A particle in a convex octagon

The vertices are A(0, 0), B(4, 0), C(7, 2), D(8, 3), E(8, 4), F(7, 5), G(2, 6) and H(0, 4). Bound the lowest eigenvalue λ of the continuum −∇² with hard walls.

Bounds are rounded outwards (lower ones down, upper ones up), and mean energies are rounded up. Gaps and errors come from the printed bounds.

Each side has a linear function d that vanishes on it, and a point's distance from it is d/|∇d|.

side | function | length | value at (3, 3) | length/distance
AB | d₁ = y | 4 | 3 | 4/3
BC | d₂ = 3y + 8 − 2x | √13 | 11 | 13/11
CD | d₃ = y + 5 − x | √2 | 5 | 2/5
DE | d₄ = 8 − x | 1 | 5 | 1/5
EF | d₅ = 12 − x − y | √2 | 6 | 1/3
FG | d₆ = 32 − x − 5y | √26 | 14 | 13/7
GH | d₇ = x + 4 − y | 2√2 | 4 | 1
HA | d₈ = x | 4 | 3 | 4/3

The area is S = 36.5, the perimeter P = 23.361, and the last column adds up to Q = 7.6390. As 6d₁ + d₆ + d₇ = 36, the inradius is R ≤ 36/(6 + √26 + √2) ≤ 2.877. With j = 2.4048255… the first zero of J₀, the classical inequalities for convex regions give:

name | inequality | bound
Hersch | λ ≥ (π/2R)² | 0.2980
Makai | λ ≥ (πP/4S)² | 0.2526
Faber–Krahn | λ ≥ πj²/S | 0.4977
Pólya–Szegő | λ ≤ j²Q/2S | 0.6052
Pólya | λ ≤ (πP/2S)² | 1.011

Next, |∇ψ|² = (1/5)(∂xψ + 2∂yψ)² + (1/5)(2∂xψ − ∂yψ)². The longest chords in these directions are (32/11)×(1, 2) (between A and (32/11, 64/11)) and 3×(2, −1) (between G and D). On a chord t×v, the squared derivative along v costs at least π²/t², so λ ≥ π²(121/5120 + 1/45) ≥ 0.4525.

Barta's bound is the infimum of −∇²φ/φ for a positive φ. With φ = d₁^0.8 d₂^0.2 d₃^0.4 d₄^0.6 d₅^0.2 d₆^0.8 d₇^0.4 d₈^0.7 that ratio is

0.16/d₁² + 2.08/d₂² + 0.48/d₃² + 0.24/d₄² + 0.32/d₅² + 4.16/d₆² + 0.48/d₇² + 0.21/d₈² − 0.96/(d₁d₂) − 0.64/(d₁d₃) + 0.32/(d₁d₅) + 6.4/(d₁d₆) + 0.64/(d₁d₇) − 0.8/(d₂d₃) − 0.48/(d₂d₄) + 0.08/(d₂d₅) + 4.16/(d₂d₆) + 0.8/(d₂d₇) + 0.56/(d₂d₈) − 0.48/(d₃d₄) + 2.56/(d₃d₆) + 0.64/(d₃d₇) + 0.56/(d₃d₈) − 0.24/(d₄d₅) − 0.96/(d₄d₆) + 0.48/(d₄d₇) + 0.84/(d₄d₈) − 1.92/(d₅d₆) + 0.28/(d₅d₈) − 2.56/(d₆d₇) + 1.12/(d₆d₈) − 0.56/(d₇d₈).

Exact Bernstein coefficients on 20 triangles show it to be at least 0.398. At (3.8, 2.7), where d = (2.7, 8.5, 3.9, 4.2, 5.5, 14.7, 5.1, 3.8), it is 0.3997. This bound is below Faber–Krahn's.

Crouzeix–Raviart elements prove λ₂ ≥ 1.15, so Temple's bound is mean − variance/(1.15 − mean). The trial states are d₁d₂d₃d₄d₅d₆d₇d₈ times a polynomial. The mean energy and variance below belong to the polynomial that is best for Temple, and Rayleigh's upper bound has its own.

degree | terms | mean | variance | Temple | Rayleigh | gap/Rayleigh | time
0 | 1 | 0.6838 | 0.2314 | 0.1874 | 0.6838 | 73% | 7 ms
1 | 3 | 0.6434 | 0.19784 | 0.2528 | 0.6304 | 60% | 8 ms
2 | 6 | 0.6109 | 0.15343 | 0.3262 | 0.5866 | 44% | 10 ms
4 | 15 | 0.6215 | 0.1208 | 0.3929 | 0.5665 | 31% | 20 ms
6 | 28 | 0.6204 | 0.10301 | 0.4258 | 0.5596 | 24% | 30 ms
8 | 45 | 0.6155 | 0.0874 | 0.4519 | 0.5571 | 19% | 70 ms

Lehmann–Goerisch with 1021 quintic finite-element functions gives 0.5552137 ≤ λ ≤ 0.5552144. Measured from the latter, Temple's error at degree 8 is about 55 times Rayleigh's. At C, with 168.7°, ψ grows as r^1.07, but these polynomials as r².